Weighted clusters for a compass–Heisenberg-type model on a 1/8-depleted diamond lattice, K = (1, 1), J = −0.3

Spins 1/2 with Pauli matrices σ = (X, Y, Z) sit on an infinite diamond lattice with 1/8 of its sites removed. Its 3D cell has seven sites (A1, A2, B, C1 to C4), and C4(0,−1,0) is C4 shifted by (0,−1,0) cells. Each cell's twelve bonds form two symmetry classes:
class 1, K₁ = 1: x-bonds A1–C1, A1–C4(0,−1,0), A2–C1(1,0,0), A2–C4; y-bonds A1–C2, A1–C3, A2–C2(1,1,0), A2–C3 (making sheets)
class 2, K₂ = 1: x-bonds B–C2(1,0,1), B–C3(0,0,1); y-bonds B–C1, B–C4 (making four-arm stars)
H = Σ K σᵞᵢσᵞⱼ + J Σ σᵢ·σⱼ counts each bond once, with J = −0.3. Here γ is the bond's own axis. Bound the ground-state energy per site, e.

Bounds are rounded outwards (lower ones down, upper ones up). Unless stated otherwise, gaps and percentages come from the printed numbers.

Let k₁, k₂ be the means of ⟨σᵞσᵞ⟩ over each class and c₁, c₂ those of ⟨σ·σ⟩ over each class. Then e = (8/7)k₁ + (4/7)k₂ − (12/35)c₁ − (6/35)c₂. A symmetry that permutes the bonds' axes permutes X, Y and Z with them, by a rotation that includes time reversal if the permutation is odd. One bond is diagonal in Bell states, with levels −0.1, −1.3, 0.7, 0.7. Term by term, e ≥ −(12/7) × 1.3 > −2.2286.

Any state bounds e from above. These repeat a unit along the given cell vectors, perhaps with commuting or disjoint gates on top, so that interval arithmetic can evaluate them on the infinite lattice.
optimized unit | repeated by | e ≤
seven unentangled spins | (1,0,0) (0,1,0) (0,0,1) | −0.8647
seven spins with 12 commuting gates exp(−iθSᶻSᶻ), one a bond, in local axes | (1,0,0) (0,1,0) (0,0,1) | −1.0522
one 15-site and one 13-site cluster | (1,1,0) (1,−1,2) (1,−1,0) | −1.0096
one 15-site and one 13-site cluster joined by four 4-site and four 3-site gates | (1,1,0) (1,−1,2) (1,−1,0) | −1.0631

For Anderson's cluster bound, spread one cell's total couplings, 8 for k₁, 4 for k₂, −2.4 for c₁ and −1.2 for c₂, over the matching terms in a cluster, to make an operator W. Averaged over its symmetry copies, ⟨W⟩ = 7e in the ground state, so e ≥ λ/7 for its lowest eigenvalue λ. The weights can be tuned, and other terms added with weights that cancel over equivalent places, since neither changes that average. These are six of 47 clusters tried with tuned weights, each the best trade-off of bound and simplicity in its size range, except IV, picked as a weaker contrast:
I, a class-1 bond with three of its five neighbours: A1, C1, A2(−1,0,0), B, C2
II, a class-1 bond with its five neighbours: A1, C1, A2(−1,0,0), B, C2, C3, C4(0,−1,0)
III, a class-1 bond with its five neighbours and two further sites: A1, C1, A2(−1,0,0), B, C2, C3, C4(0,−1,0), A2, C4
IV, C1 with its three neighbours and five further sites: C1, B, C4, A1, A2(−1,0,0), C3, C2(0,1,0), A2, A1(0,1,0)
V, a class-1 bond with its five neighbours and four further sites: A1, C1, A2(−1,0,0), B, C2, C3, C4(0,−1,0), A2, C4, A2(−1,−1,0), C2(1,0,1)
VI, B with its four neighbours and eight further sites: B, C1, C4, C3(0,0,1), C2(1,0,1), A1, A2, A1(0,1,0), A1(0,0,1), A2(−1,0,0), A2(0,0,1), A1(1,0,1), A2(0,−1,1)

The table has certified lower bounds on e, with the number of free weights in brackets. The gap is from a row's best bound to the best trial state's energy, relative to that energy's magnitude, 1.0631.
cluster | sites | bonds by class | equal weights | tuned weights | added pair terms | added four-site terms | gap | seconds
I | 5 | 3+1 | −1.4162 | −1.2871 (4) | −1.2863 (11) | −1.2863 (17) | 21% | 0.1
II | 7 | 5+1 | −1.3443 | −1.2584 (8) | −1.2406 (31) | not run | 17% | 0.5
III | 9 | 7+2 | −1.2826 | −1.2141 (14) | −1.1786 (67) | not run | 11% | 7
IV | 9 | 8+2 | −1.2921 | −1.2367 (2) | −1.2268 (7) | not run | 15% | 0.4
V | 11 | 8+3 | −1.2802 | −1.1722 (18) | −1.1391 (98) | not run | 7.1% | 46
VI | 13 | 8+4 | −1.2461 | none free | −1.1980 (3) | not run | 13% | 7
On V, tuned weights close 50% of the gap from −1.2802 and added pair terms 15%. The 11 sites of V beat the 13 of VI by 0.0589.

Number the sites of III from 1 to 9. Each row's terms share its weight evenly.
for | terms | equal weight | mean in a ground state of that W | tuned weight
k₁ | 1–2 | 8/7 | −0.374 | 3.08
k₁ | 1–5 | 8/7 | −0.672 | 1.12
k₁ | 1–6 | 8/7 | −0.518 | 1.22
k₁ | 1–7 | 8/7 | −0.615 | 0.98
k₁ | 2–3 | 8/7 | −0.726 | 1.3
k₁ | 6–8 | 8/7 | −0.853 | 0.1
k₁ | 8–9 | 8/7 | −0.403 | 0.2
k₂ | 2–4 | 2 | −0.601 | 3.14
k₂ | 4–9 | 2 | −0.829 | 0.86
c₁ | 1–2 | −12/35 | 0.158 | −0.73
c₁ | 1–5 | −12/35 | 0.339 | −0.36
c₁ | 1–6 | −12/35 | 0.044 | −0.36
c₁ | 1–7 | −12/35 | 0.485 | −0.42
c₁ | 2–3 | −12/35 | 0.644 | −0.39
c₁ | 6–8 | −12/35 | 0.565 | −0.06
c₁ | 8–9 | −12/35 | 0.366 | −0.08
c₂ | 2–4 | −0.6 | 0.222 | −0.64
c₂ | 4–9 | −0.6 | 0.561 | −0.56
Equal weights let k₁ be −0.853 on 6–8 but −0.374 on the equivalent 1–2. Tuning gives these two terms the weights 0.10 and 3.1, and both means become −0.580 in a mixture of the tuned W's lowest states. With these rounded weights, interval Cholesky factorization proves W ≥ −8.4983, so e ≥ −1.2141.

That optimum still tells apart operators that the lattice makes equivalent. Added terms equalize the sets (a), (b) and (c) in turn, each the best of up to four tried, using eleven of the 53 further free weights.
set | added terms | mean just before its turn | weight
(a) | Y₁Y₉ | 0.322 | −0.326
(a) | Y₂Y₈ | 0.280 | −0.39
(a) | X₃X₅ | 0.542 | 0.48
(a) | Y₃Y₉ | 0.475 | 0.236
(b) | X₂X₅ | −0.330 | 0.668
(b) | Y₂Y₆ | −0.379 | 0.074
(b) | Y₅Y₇ | −0.507 | −0.34
(b) | X₆X₇ | −0.490 | −0.356
(b) | Y₆Y₉ | −0.406 | −0.046
(c) | Z₂Z₅ | 0.016 | −0.327
(c) | Z₂Z₆ | 0.074 | 0.02
(c) | Z₅Z₇ | 0.136 | 0.104
(c) | Z₆Z₇ | 0.171 | 0.193
(c) | Z₆Z₉ | 0.075 | 0.01
The 18 earlier weights are now 3.069, 1.376, 0.964, 1.084, 1.565, −0.093, 0.035, 3.391, 0.609, −0.65, −0.191, −0.534, −0.494, −0.414, −0.079, −0.038, −0.589, −0.611. With this rounding, W ≥ −8.3575, so e ≥ −1.1940, a gain of 0.0201. With unrounded weights, the three steps bring 57%, 24% and 19% of the gain. The table's −1.1786 comes from a separate certificate, with all 67 free weights tuned to seven decimals.

The best lower bound is the table's entry for V with added pair terms, whose certificate isn't printed. So −1.1391 ≤ e ≤ −1.0631, which is 0.1984 to 0.2744 below the unentangled state's −0.8647. Diagonalizing 14 sites with periods (1,0,1) (1,−1,0) (0,1,−1) gives an uncertified −1.1155.
uncertified mean | optimum of cluster V | best trial state | difference × coefficient in e
k₁ | −0.5759 | −0.5598 | 0.0184
k₂ | −0.5854 | −0.5373 | 0.0275
c₁ | 0.2452 | 0.2054 | 0.0136
c₂ | 0.3638 | 0.2681 | 0.0164
The last column adds up to 0.0759, which differs from cluster V's gap of 0.0760 owing to rounding.

Retuning cluster V, without added terms, at other values of J gives these bounds, beside its uncertified means:
J | e ≥ | k₁ | k₂ | c₁ | c₂
−0.9 | −1.8070 | −0.26 | −0.33 | 0.86 | 0.85
−0.7 | −1.5259 | −0.32 | −0.41 | 0.78 | 0.76
−0.5 | −1.2978 | −0.49 | −0.54 | 0.49 | 0.54
−0.1 | −1.1036 | −0.65 | −0.62 | −0.03 | 0.29
0.1 | −1.3224 | −0.65 | −0.62 | −1.21 | −1.52
0.5 | −2.2982 | −0.61 | −0.61 | −1.41 | −1.57
Used as a trial state at another J, the original ground state has energy e + ((8/7)c₁ + (4/7)c₂)(J + 0.3), which can't be below that row's bound. Since e ≤ −1.0631, J = −0.1 gives (8/7)c₁ + (4/7)c₂ ≥ (−1.1036 + 1.0631)/0.2 ≥ −0.203 and J = −0.7 gives (8/7)c₁ + (4/7)c₂ ≤ (−1.5259 + 1.0631)/(−0.4) ≤ 1.157.